The one-dimensional soft-Coulomb model of H₂

Two electrons on a continuous line repel by w(r) = 1/√(r² + 2.25), in atomic units. Fixed nuclei of charges 1 and 1 at x = −2 and 2 attract each with v(x) = −1/√((x + 2)² + 2.25) − 1/√((x − 2)² + 2.25). E is the lowest singlet, and E′ the lowest triplet. Nuclear repulsion is not included.

Bounds, including those on v, orbital energies and Onsager's cost, are rounded outwards (lower ones down, upper ones up). Gaps and the percentage recovered come from the printed numbers.

Cutting the line at ±13 with Neumann conditions can only lower E, and v ≥ −0.157 outside. With one or two electrons out there, their repulsion dropped and the rest bounded as below, the energy is at least −0.790 − 0.157 = −0.947 or −2 × 0.157 = −0.314. So a lower bound for |x| < 13 holds on the whole line, up to −0.947.

At the nuclei, v(2) = −1/√18.25 − 2/3 = −0.901. Inside the cuts, orbitals 1 to 5 have energies of at least −0.790, −0.634, −0.410, −0.285, −0.209. Dropping w gives E ≥ −2 × 0.790 = −1.580.

Onsager: w is positive definite, so the two electrons with countercharges 0.8 and 0.8 at −2 and 2 have energy ≥ 0, self-terms included. In place of their repulsion, v becomes −0.2/√((x + 2)² + 2.25) − 0.2/√((x − 2)² + 2.25), at a cost of ½(2 + 0.8² + 0.8²)w(0) + 0.64w(4) ≤ 1.244. The new levels inside the cuts give E ≥ −2 × 0.137 − 1.244 = −1.518, recovering 17% of w's effect (about 0.370).

A preliminary trial state gives E ≤ −1.21. Bazley's inequality w ≥ P[P(w + c)⁻¹P]⁻¹P − c holds for any projection P and shift c > 0. If P keeps the orbital products with energy under the cutoff −1.21 + c, all others stay at or above −1.21, and a finite matrix gives the bound. For the orbitals (1,1) alone, ⟨w⟩ ≈ 0.438 would become 1/1.672 − 0.2 ≈ 0.398 at c = 0.2. The cutoff −1.01 keeps six singlets and gives −1.211. The best trial state's main configurations in the first eight orbitals have these uncertified weights.
orbitals | energy | in that matrix's lowest state | in the best trial state
(1,1) | −2 × 0.790 = −1.580 | 0.7919 | 0.7869
(2,2) | −2 × 0.634 = −1.268 | 0.1346 | 0.1372
(1,3) | −0.790 − 0.410 = −1.200 | 0.0735 | 0.0750
(1,5) | −0.790 − 0.209 = −0.999 | left out | 0.0005
all others | – | under 0.0005 | 0.0004

Rayleigh–Ritz with walls at ±13 gives upper bounds, and gaps are relative to w's effect, 0.370.
c | cutoff | Neumann states | lower | upper | gap | time
0.2 | −1.01 | 6 | −1.21056 | −1.20970 | 0.23% | 50 ms
0.5 | −0.71 | 16 | −1.21037 | −1.21015 | 0.059% | 50 ms
1 | −0.21 | 43 | −1.210312 | −1.210256 | 0.015% | 50 ms
3 | 1.79 | 159 | −1.2102934 | −1.2102901 | 0.00089% | 90 ms
Neumann cuts at ±4 give −1.291 inside but only −1.375 outside, and walls there give −1.105. Neumann cuts at ±7 give −1.213 inside and −1.092 outside, and walls there give −1.208. Altogether −1.2102934 ≤ E ≤ −1.2102901.

The same method encloses the other state.
state | bound without w (inside the cuts) | main orbitals and weight | lower | upper | minus E
lowest triplet | −1.424 | (1,2), 95% | −1.1706641 | −1.1706584 | [0.0396260, 0.0396350]

Moving the two nuclei gives:
distance | nuclear repulsion | that plus E | E′ − E
3 | w(3) = 0.2981 | [−1.00331, −1.00330] | [0.09019, 0.09021]
3.5 | w(3.5) = 0.2626 | [−0.98922, −0.98921] | [0.06163, 0.06165]
4 | w(4) = 0.23408229 | [−0.9762112, −0.9762078] | [0.0396260, 0.0396350]
4.5 | w(4.5) = 0.2108 | [−0.96614, −0.96613] | [0.02404, 0.02406]
5.5 | w(5.5) = 0.1754 | [−0.95510, −0.95509] | [0.00766, 0.00768]
The total rises at each step outwards.